Lower bounds from smaller clusters, for d p d̄ π⁻

Four point charges move in continuous three-dimensional space, with H = Σ pᵢ²/2mᵢ + Σᵢ<ⱼ qᵢqⱼ/rᵢⱼ and ħ = 1. Particles 1 to 4 are d, d̄, p, π⁻, with charges +1, −1, +1, −1 and masses 17.75, 17.75, 8.88, 1.321 in muon masses, so that energies are in muonic hartree. Only Coulomb forces act, and nothing decays. E is the bottom of the spectrum, at zero total momentum. Labels such as 12 name groups of particles. Bound E by splitting H.

Bounds are rounded outwards (lower ones down, upper ones up), with the hydrogen molecules' inverse masses and each ν in the sums over pairs rounded down. Gaps, and percentages of them, come from the printed numbers.

If H is split into pieces, E is at least the sum of their ground energies. An attraction −g/r with kinetic energy νk²/2, where the momentum k is conjugate to the separation, has the ground energy −g²/(2ν). An isolated pair has ν = 1/mᵢ + 1/mⱼ:
attracting pairs | g | ν | energy alone
12 | 1 | 1/17.75 + 1/17.75 | −4.438
14 | 1 | 1/17.75 + 1/1.321 | −0.6147
23 | 1 | 1/17.75 + 1/8.88 | −2.959
34 | 1 | 1/8.88 + 1/1.321 | −0.5750

Drop the repulsions (13, 24) and divide each particle's kinetic energy equally among its attractions. Rounded down, the pairs get ν₁₂ = 0.05633; ν₁₄ = 0.4066; ν₂₃ = 0.08447; ν₃₄ = 0.4348, so E ≥ −½[1/0.05633 + 1/0.4066 + 1/0.08447 + 1/0.4348] ≥ −17.176. Better, particle 1 gives all to 12; 2 gives all to 12; 3 gives all to 23; 4 gives 0.5 to 14 and 0.5 to 34. Then ν₁₂ = ν₂₃ = 0.1126; ν₁₄ = ν₃₄ = 0.3785, and E ≥ −½[2 × 1/0.1126 + 2 × 1/0.3785] ≥ −11.524.

At zero total momentum p₁ can be eliminated, and any combination Σcₙpₙ with cⱼ − cᵢ = 1 (and c₁ = 0) is conjugate to the separation of i and j. A semidefinite program picks
k₁₂ = p₂ + 0.69p₃ + 0.49p₄, ν₁₂ = 0.1081
k₁₄ = 0.03p₂ + 0.06p₃ + p₄, ν₁₄ = 0.422
k₂₃ = −0.15p₂ + 0.85p₃ + 0.23p₄, ν₂₃ = 0.1546
k₃₄ = −0.01p₂ − 0.09p₃ + 0.91p₄, ν₃₄ = 0.429
To three decimals, Σνk² is 0.112p₂² + 0.168p₃² + 0.811p₄² + 0.112p₂·p₃ + 0.113p₂·p₄ + 0.114p₃·p₄, and twice the kinetic energy is 0.113p₂² + 0.169p₃² + 0.813p₄² + 0.113p₂·p₃ + 0.113p₂·p₄ + 0.113p₃·p₄. Unrounded, the latter minus the former is positive semidefinite. So E ≥ −½[1/0.1081 + 1/0.422 + 1/0.1546 + 1/0.429] ≥ −10.210.

A triple can also keep part of a repulsion. Each takes a positive part of the kinetic form, which fixes its three ν (rounded here, with their shares of the isolated values; the rest of each is spent in triples that lack that pair). Its energy is at least inf (hφ)/φ for its Hamiltonian h and any φ > 0 (Barta). Here log φ is a polynomial of 255 terms in compactified distances, and Bernstein expansions verify the infimum. With optimized shares:
124: potential −0.33/r₁₂ − 0.83/r₁₄ + 0.79/r₂₄, with ν₁₂ = 0.03806 (34%), ν₁₄ = 0.23886 (29%), ν₂₄ = 0.11041 (14%). Its pair 14 alone would have −1.442, and the triple is above −1.4563.
123: potential −0.67/r₁₂ − 0.89/r₂₃ + 0.89/r₁₃, with ν₁₂ = 0.07442 (66%), ν₂₃ = 0.13132 (78%), ν₁₃ = 0.07249 (43%). Its pair 12 alone would have −3.016, and the triple is above −3.0515.
234: potential −0.11/r₂₃ − 0.47/r₃₄ + 0.21/r₂₄, with ν₂₃ = 0.03217 (19%), ν₃₄ = 0.32458 (37%), ν₂₄ = 0.19185 (24%). Its pair 34 alone would have −0.3403, and the triple is above −0.3436.
134: potential −0.17/r₁₄ − 0.53/r₃₄ + 0.11/r₁₃, with ν₁₄ = 0.3637 (45%), ν₃₄ = 0.4439 (51%), ν₁₃ = 0.0040 (2.4%). Its pair 34 alone would have −0.3164, and the triple is above −0.3634.
So E ≥ −1.4563 − 3.0515 − 0.3436 − 0.3634 ≥ −5.215.

Alternatively, keep all six forces. At each distance R of its nuclei, a hydrogen molecule's electrons lie above the clamped curve W(R), which includes 1/R and is bounded below separately. Let −ε(s) be the resulting lower bound on the nuclear motion sk²/2 + W, so that ε(0) = 1.1746. Let 2 and 4 play the molecule's electrons, with an inverse mass of at least a = 0.05633, and keep only the relative motion of 1 and 3, whose inverse masses, rounded down, add up to ν = 0.16893. Scaling gives s = ν/a ≥ 2.9, and E ≥ −ε/a = −1.0118/0.05633 ≥ −17.963. Better, give a share θ of the whole potential to this molecule, with a = 0.05633, and the rest to a second, of opposite charges, in which 1 and 3 play the electrons, with inverse mass b = 0.05633. What is left lets the nuclei vibrate with s = (0.16893 − 2b)/a ≥ 0.99 and (0.81333 − 2a)/b ≥ 12. So E ≥ −1.0118θ²/a − 1.0118(1 − θ)²/b, whose maximum, near θ = 0.500, is at least −8.982. The value ε = 1.0118 isn't set by the well, but is all that is proved about W beyond R = 170.

From above, the separately calculated fragments 12 + 34 give E ≤ −5.012, which 200 correlated Gaussians don't improve. Relative to that energy:
pieces | E ≥ | gap | seconds
pairs, equal shares | −17.176 | 243% | –
pairs, tuned shares | −11.524 | 130% | –
pairs, mixed momenta | −10.210 | 104% | 0.03
triples | −5.215 | 4.1% | 91
one hydrogen molecule | −17.963 | 258% | –
two hydrogen molecules | −8.982 | 79% | –
Thus −5.215 ≤ E ≤ −5.012, from the row for triples. Triples close 96% of the gap that pairs leave.

The rest is uncertified. The triples' own trial energies add up to −5.157, so up to about 29% of their gap comes from bounding them, and the rest from the splitting. With the repulsions dropped, the best triples would give about −10.0. The last column is the loss, relative to |E|, of the best splitting without that triple and its copies.
triple | loss without it
124 | 14%
123 | 55%
234 | 2.3%
134 | 1.9%